LiH₂⁴⁺ as an obtuse triangle: a lower bound from the local energy of a combination of Slater functions

An electron moves around these fixed nuclei, with positions (x, y, z) in bohr:
  1: charge 3 at (−0.03, 0.01, 0)
  2: charge 1 at (0.39, 0.92, 0)
  3: charge 1 at (0.5, −1.12, 0)
E is the ground-state energy. In atomic units, without the constant repulsion between the nuclei, H = −∇²/2 + V, where V is the sum over the nuclei of −(charge)/(distance from the nucleus). Write Δ for ∇².
A variational calculation with many Gaussians gives E ≈ −6.311 (computed). The task is to prove a lower bound without a basis set.

Terms that are alike share a coefficient, and are written as sums:
  Σ is over all the nuclei
  Σ_A is over nucleus 1
  Σ_K is over the pair (1, 2), 1.0 apart
  Σ_L is over the pair (1, 3), 1.2 apart
  Σ_M is over the pair (2, 3), 2.0 apart
  Σ_T is over the triple (1, 2, 3)
Inside a sum, a, b and d are the electron's distances from the first, second and third nucleus. So |∇a| = 1 and Δa = 2/a, and c = ∇a·∇b is the cosine of the angle between the directions to the two nuclei. Also r² = x² + y² + z².

For a positive function P, which may have cusps but no kink across a surface, the local energy of φ = P is
  W = Hφ/φ = V − ΔP/(2P).
For any state ψ, integration by parts gives ⟨ψ|H − W|ψ⟩ = ∫|∇ψ − ψ∇φ/φ|²/2 ≥ 0, so E ≥ inf W (Barta's inequality). If P is a linear combination of fixed functions, W ≥ a given bound is one linear constraint on the coefficients for each point, so the best bound comes from linear programs, and needs no integrals. Only a few constraints are active. Adding a multiple of f to P changes W at the rate ((V − W)f − Δf/2)/P. The sum of these rates, weighted by the active constraints' Lagrange multipliers, is the rate at which the best bound starts to change, so it gives the coefficient's sign. The exception is an f that outgrows P far away, as a negative coefficient would then make P negative. Limits are for ε → 0⁺. Where W diverges, the constraint is that its leading coefficient is not negative, and the rates are those of that coefficient. The rates use the printed coefficients. Multipliers and optimized values are only computed. The multipliers add up to 1, apart from those where W diverges, and negligible ones are left out. “Proved” means that P > 0 and W ≥ the bound were verified for all configurations by interval arithmetic on boxes, with 1/r as a coordinate far away, and with each pole bounded through its coefficient. Proved bounds are rounded down, and the gaps and their percentages come from the bounds and E as printed.

Far away, W tends to −k²/2 if P falls off as exp(−kr), so the bound can only approach E if k ≤ √(−2E) ≈ 3.55. Start with equal orbitals on all the nuclei, P = Σ(exp(−3a)). At a nucleus, W has a pole with coefficient 3/P minus the charge. For one nucleus of each kind:
  nucleus 1: P ≈ 1.073, coefficient −0.204
  nucleus 2: P ≈ 1.052, coefficient 1.852
  nucleus 3: P ≈ 1.026, coefficient 1.924
A negative pole leaves W unbounded below, so this gives no bound.

Each new term comes from a scan of simple ones, with exponents and constants sized from the variational calculation. Every candidate in turn is added, with all the coefficients roughly optimized, and is set aside if that fails or makes them very large. One of the rest is picked by how close its bound comes to the computed E, with a penalty for a long formula. The other candidates shown are sampled afterwards, favouring those that gain, but leaving out any that beat it or nearly tie. Pairs of the candidates shown are tried too, though some may be skipped. A pair is kept only if it looks clearly better than those tried that include the term picked and have no tiny coefficient. The search also tries dropping a term that it added earlier. These tries are reported only when they are adopted.

Round 1. About 120 candidates are tried for a term βf, including these:
  f = Σ_L(exp(−1.5a − 1.5b)/(a + b)), Δf = Σ_L((−3/(a(a + b)) − 3/(b(a + b)) + 4.5(1 + c)/(a + b) − 2/(a(a + b)²) − 2/(b(a + b)²) + 6(1 + c)/(a + b)² + 4(1 + c)/(a + b)³) exp(−1.5a − 1.5b)).
  f = Σ_A(exp(−3a)/(1 + a)), Δf = Σ_A((−6/(a(1 + a)) + 9/(1 + a) − 2/(a(1 + a)²) + 6/(1 + a)² + 2/(1 + a)³) exp(−3a)).
  f = Σ_K(exp(−5a − 5b)), Δf = Σ_K((−10/a − 10/b + 50 + 50c) exp(−5a − 5b)).
  f = Σ_L(ab exp(−1.5a − 1.5b)), Δf = Σ_L((2a/b + 2b/a − 6a − 6b + 2c + 4.5ab − 3ac − 3bc + 4.5abc) exp(−1.5a − 1.5b)). It outgrows P far away, so β ≥ 0.
With all the coefficients optimized again:
  f | best β | bound
  Σ_L(exp(−1.5a − 1.5b)/(a + b)) | −2.5 | −3817.7
  Σ_A(exp(−3a)/(1 + a)) | 1.9 | −7.8
  Σ_K(exp(−5a − 5b)) | 24 | −10.2
  Σ_L(ab exp(−1.5a − 1.5b)) | no bound
Keep Σ_A(exp(−3a)/(1 + a)), so that P = Σ(exp(−3a)) + β Σ_A(exp(−3a)/(1 + a)).
With β = 2, E ≥ −7.76 is proved, which leaves a gap of 1.4 to the computed E.
At the optimum, the active constraint is:
  (1) (0.19, 0.36, 0), 0.41 from nucleus 1: multiplier 1

Round 2. About 120 candidates are tried for a term γf, including these:
  f = Σ_M((a − b) exp(−3a)), Δf = Σ_M((2/a − 2/b − 12 + 6b/a + 9a − 9b + 6c) exp(−3a)).
  f = y exp(−3√(0.2 + r²))/(0.2 + r²), Δf = (−15y/((0.2 + r²)√(0.2 + r²)) − 10y/(0.2 + r²)² + 9r²y/(0.2 + r²)² + 15r²y/((0.2 + r²)²√(0.2 + r²)) + 8r²y/(0.2 + r²)³) exp(−3√(0.2 + r²)).
  f = Σ_M(ab exp(−1.5a − 1.5b)), Δf = Σ_M((2a/b + 2b/a − 6a − 6b + 2c + 4.5ab − 3ac − 3bc + 4.5abc) exp(−1.5a − 1.5b)). It outgrows P far away, so γ ≥ 0.
  f = Σ_M(a² exp(−3b)), Δf = Σ_M((6 − 6a²/b + 9a² − 12ac) exp(−3b)). It outgrows P far away, so γ ≥ 0.
  f = Σ_T(exp(−a − b − d)).
With all the coefficients optimized again:
  f | rate at (1) | best γ | bound
  Σ_M((a − b) exp(−3a)) | 1.1 | 0.38 | −7.41
  y exp(−3√(0.2 + r²))/(0.2 + r²) | 2.1 | 0.052 | −7.63
  Σ_M(ab exp(−1.5a − 1.5b)) | −0.020 | no gain (meaning under about 1% of what is left to gain)
  Σ_M(a² exp(−3b)) | −0.093 | no gain
  Σ_T(exp(−a − b − d)) | 0.23 | 110 | −7.14
Keep Σ_T(exp(−a − b − d)), so that P = Σ(exp(−3a)) + β Σ_A(exp(−3a)/(1 + a)) + γ Σ_T(exp(−a − b − d)).
With γ = 100 and β = 70, E ≥ −7.14 is proved, which leaves a gap of 0.83.
At the optimum, the active constraint is:
  (1) (−0.16, 0.35, 0), 0.36 from nucleus 1: multiplier 1

Round 3. So far k = 3. Try other values in P = Σ(exp(−ka)) + β Σ_A(exp(−ka)/(1 + a)) + γ Σ_T(exp(−ka/3 − kb/3 − kd/3)), with k/3 rounded up to two digits, optimizing the coefficients for each:
  k = 2.5: set aside (meaning that the optimization failed, or made a coefficient far larger)
  k = 2.8: set aside
  k = 3: −7.14
  k = 3.3: −7.37
  k = 3.5: −7.48
So k stays at 3.

Round 4. About 120 candidates are tried for a term δf, including these:
  f = Σ_A(exp(−10a)), Δf = Σ_A((100 − 20/a) exp(−10a)).
  f = Σ_A(a exp(−4a)), Δf = Σ_A((2/a − 16 + 16a) exp(−4a)).
  f = Σ_K(exp(−3a − 1.5b)), Δf = Σ_K((−6/a − 3/b + 11.25 + 9c) exp(−3a − 1.5b)).
  f = Σ_L((a² − b²) exp(−10a)), Δf = Σ_L((−60a + 20b²/a + 100a² − 100b² + 40bc) exp(−10a)).
With all the coefficients optimized again:
  f | rate at (1) | best δ | bound
  Σ_A(exp(−10a)) | −0.028 | −7.6 | −6.97
  Σ_A(a exp(−4a)) | 0.012 | 23 | −6.71
  Σ_K(exp(−3a − 1.5b)) | 0.015 | 1.5 | −7.04
  Σ_L((a² − b²) exp(−10a)) | 0.042 | 5.1 | −6.96
Keep Σ_A(a exp(−4a)), so that P = Σ(exp(−3a)) + β Σ_A(exp(−3a)/(1 + a)) + γ Σ_T(exp(−a − b − d)) + δ Σ_A(a exp(−4a)).
With δ = 20, γ = 25 and β = 28, E ≥ −6.72 is proved, which leaves a gap of 0.41.
At the optimum, the active constraints are:
  (1) (0.07, 0.21, 0), 0.22 from nucleus 1: multiplier 0.66
  (2) (0.1, 0.66, 0), 0.39 from nucleus 2: multiplier 0.34

Round 5. About 120 candidates are tried for a term ηf, including these:
  f = Σ_K(exp(−3a)/(0.5 + b)), Δf = Σ_K((−6/(a(0.5 + b)) + 9/(0.5 + b) − 2/(b(0.5 + b)²) + 6c/(0.5 + b)² + 2/(0.5 + b)³) exp(−3a)).
  f = Σ_K(exp(−2a − 2b)), Δf = Σ_K((−4/a − 4/b + 8 + 8c) exp(−2a − 2b)).
  f = Σ_A(a³ exp(−3a)), Δf = Σ_A((12a − 24a² + 9a³) exp(−3a)). It outgrows P far away, so η ≥ 0.
  f = Σ_K((a + b) exp(−1.5a − 1.5b)), Δf = Σ_K((2/a + 2/b − 12 − 3a/b − 3b/a + 4.5a + 4.5b − 6c + 4.5ac + 4.5bc) exp(−1.5a − 1.5b)). It outgrows P far away, so η ≥ 0.
  f = exp(−4√(0.5 + r²)), Δf = (16r²/(0.5 + r²) + 4r²/((0.5 + r²)√(0.5 + r²)) − 12/√(0.5 + r²)) exp(−4√(0.5 + r²)).
With all the coefficients optimized again:
  f | rates at (1), (2) | weighted sum | best η | bound
  Σ_K(exp(−3a)/(0.5 + b)) | 0.072, 0.10 | 0.082 | 2.9 | −6.54
  Σ_K(exp(−2a − 2b)) | 0.023, 0.15 | 0.066 | 7.9 | −6.48
  Σ_A(a³ exp(−3a)) | −0.028, −0.0077 | −0.021 | no gain
  Σ_K((a + b) exp(−1.5a − 1.5b)) | −0.079, 0.061 | −0.031 | no gain
  exp(−4√(0.5 + r²)) | −0.0049, 0.0020 | −0.0026 | −35 | −6.67
Keep Σ_K(exp(−2a − 2b)), so that P = Σ(exp(−3a)) + β Σ_A(exp(−3a)/(1 + a)) + γ Σ_T(exp(−a − b − d)) + δ Σ_A(a exp(−4a)) + η Σ_K(exp(−2a − 2b)).
With η = 8, δ = 40, γ = 30 and β = 54, E ≥ −6.489 is proved, which leaves a gap of 0.18.

In all, P = Σ(exp(−3a)) + 54 Σ_A(exp(−3a)/(1 + a)) + 30 Σ_T(exp(−a − b − d)) + 40 Σ_A(a exp(−4a)) + 8 Σ_K(exp(−2a − 2b))
gives E ≥ −6.489. The gap is 2.8% of the binding energy, −E.